Ground-state bootstrap of a double well coupled to three harmonic modes

On the whole of ℝ⁴, with ħ = 1, H = p_x² + 0.5p_y² + 0.5p_z² + 0.5p_w² + V and
  V = (x² − 3)² + 0.5y² + 3x²y² + 0.25(z − x/2)² + 2(w − x/2)².
Bound the ground energy E₀ on both sides.

Bounds, including derived ones, are rounded outwards (lower ones down, upper ones up). Widths and growth factors come from the printed numbers.

Expanded, V = x⁴ + 3x²y² − 5.4375x² − 0.25xz − 2xw + 0.5y² + 0.25z² + 2w² + 9. The ground state is invariant under y → −y and (x, z, w) → (−x, −z, −w). The partial derivatives of V are
  V_x = 4x³ + 6xy² − 10.875x − 0.25z − 2w
  V_y = 6x²y + y
  V_z = −0.25x + 0.5z
  V_w = −2x + 4w
Stationarity, ⟨[H, O]⟩ = 0, gives
  O = xp_x: ⟨p_x²⟩ = (32⟨x⁴⟩ + 48⟨x²y²⟩ − 87⟨x²⟩ − 2⟨xz⟩ − 16⟨xw⟩)/16
  O = yp_y: ⟨p_y²⟩ = 6⟨x²y²⟩ + ⟨y²⟩
  O = zp_z: ⟨p_z²⟩ = −0.25⟨xz⟩ + 0.5⟨z²⟩
  O = wp_w: ⟨p_w²⟩ = −2⟨xw⟩ + 4⟨w²⟩
  O = 0.5xp_z − zp_x: −4⟨x³z⟩ − 6⟨xy²z⟩ − 0.125⟨x²⟩ + 11.125⟨xz⟩ + 0.25⟨z²⟩ + 2⟨zw⟩ = 0
  O = 0.5xp_w − wp_x: −4⟨x³w⟩ − 6⟨xy²w⟩ − ⟨x²⟩ + 12.875⟨xw⟩ + 0.25⟨zw⟩ + 2⟨w²⟩ = 0
So E₀ = ⟨ε⟩, with ε = 3x⁴ + 9x²y² − 10.875x² − 0.5xz − 4xw + y² + 0.5z² + 4w² + 9.

Every state has ⟨O†O⟩ ≥ 0, and the ground state also has ⟨O†[H, O]⟩ ≥ 0, as O cannot lower its energy. For O = ∂_x + W, with a polynomial W, these are ⟨P⟩ ≥ 0 and ⟨N⟩ ≥ 0, where
  P = 0.5xV_x + W² − W_x, N = ½V_xx − 2WV_x + W_x² + 0.5W_y² + 0.5W_z² + 0.5W_w², and likewise in the other variables, with their own ⟨p²⟩ from above as the first term of P.

From below:
  O = ∂_x + 0.6x − 0.2z − 0.7w: P₁ = 2x⁴ + 3x²y² − 5.0775x² − 0.365xz − 1.84xw + 0.04z² + 0.28zw + 0.49w² − 0.6
  O = ∂_y + y: P₂ = 6x²y² + 2y² − 1
  O = ∂_z − 0.2x + 0.6z − 0.1w: P₃ = 0.04x² − 0.49xz + 0.04xw + 0.86z² − 0.12zw + 0.01w² − 0.6
  O = ∂_w − 0.7x − 0.1z + 1.7w: P₄ = 0.49x² + 0.14xz − 4.38xw + 0.01z² − 0.34zw + 6.89w² − 1.7
  ε − P₁ − 0.5P₂ − 0.5P₃ − 0.5P₄ = x⁴ + 3x²y² − 6.0625x² + 0.04xz + 0.01xw + 0.025z² − 0.05zw + 0.06w² + 11.25
This equals 1.8 + 3x²y² + Σ vᵀGv, where the positive pivots of G's Gaussian elimination show that it is a sum of squares:
  v = (x², 1), G = [1, −3.05125; −3.05125, 9.45], pivots ≈ 1.0, 0.14
  v = (w, z, x), G = [0.06, −0.025, 0.005; −0.025, 0.025, 0.02; 0.005, 0.02, 0.04], pivots ≈ 0.060, 0.015, 0.0061
Hence E₀ ≥ 1.8.

Give weight 1 to x and y and weight 2 to z, w and each momentum. Both conditions, for all O up to a total weight, and stationarity, for products of two such O, form a semidefinite program in the moments. Its least and greatest ⟨H⟩ bound E₀, and its duals are checked exactly. The width between the bounds is relative to the zero-point energy, E₀ − min V ≈ 6.68.

constraints | free moments | lower | upper | width | seconds
⟨V⟩ with position moments only | 10 | 0 | none | — | 0.04
weight 2, without ⟨O†[H, O]⟩ ≥ 0 | 9 | 2.18 | none | — | 0.07
weight 2 (12 operators) | 9 | 2.18 | 10.50 | 1.2 | 0.1
weight 3 (28 operators) | 36 | 6.26 | 9.14 | 0.43 | 0.2
weight 4 (72 operators) | 77 | 6.6707 | 6.739 | 0.010 | 3
weight 5 (144 operators) | 226 | 6.67795 | 6.693 | 0.0023 | 49

Trial states give E₀ ≤ 6.752 (Hartree product) and E₀ ≤ 6.67885 (26 oscillator states a variable). The bootstrap's upper bound passes the first at weight 4.

With constraints left out at weight 4, each bound's distance from the opposite end of the best interval, [6.67795, 6.67885], grows by the factor in brackets:

restriction | lower | upper
no O above weight 2 mixes variables | 6.50 (×22) | 8.42 (×29)
no O above weight 2 mixes three variables | 6.6704 (×1.0) | 6.762 (×1.4)
no O of weight 4 acts on x | 6.33 (×43) | 8.33 (×27)
no O of weight 4 acts on y | 6.622 (×7.0) | 7.61 (×15)
no O of weight 4 acts on z | 6.664 (×1.8) | 6.79 (×1.8)

The same constraints bound other means. The further columns are uncertified.

mean of | certified at weight 4 | a loose optimum at weight 2, without ⟨O†[H, O]⟩ ≥ 0 | Hartree product state
x² | [2.378, 2.466] | 3.008 | 2.48
y² | [0.1319, 0.1380] | 0.50 | 0.13
z² | [1.206, 1.282] | 1.21 | 1.28
w² | [0.790, 0.830] | 0.88 | 0.83
x²y² | [0.2927, 0.3012] | 0 within 10⁻⁴ | 0.31
zw | [0.515, 0.576] | 0.55 | 0.58
y²w² | [0.1031, 0.1067] | not fixed | 0.10
x⁴ | [7.32, 7.66] | 9.050 | 7.68
p_x² | [1.36, 1.49] | 0.28 | 1.51

The loose optimum has ⟨x⁴⟩/⟨x²⟩² = 1.00, as if |x| took a single value, while the true ratio is in [1.20, 1.36]. The covariance of x² and y² is in [−0.048, −0.012], so they are anticorrelated. The harmonic approximation min V + ½Σω, with min V ≈ 0 and ω ≈ 0.71, 1.96, 4.36, 7.10, gives 7.065, which is provably too high.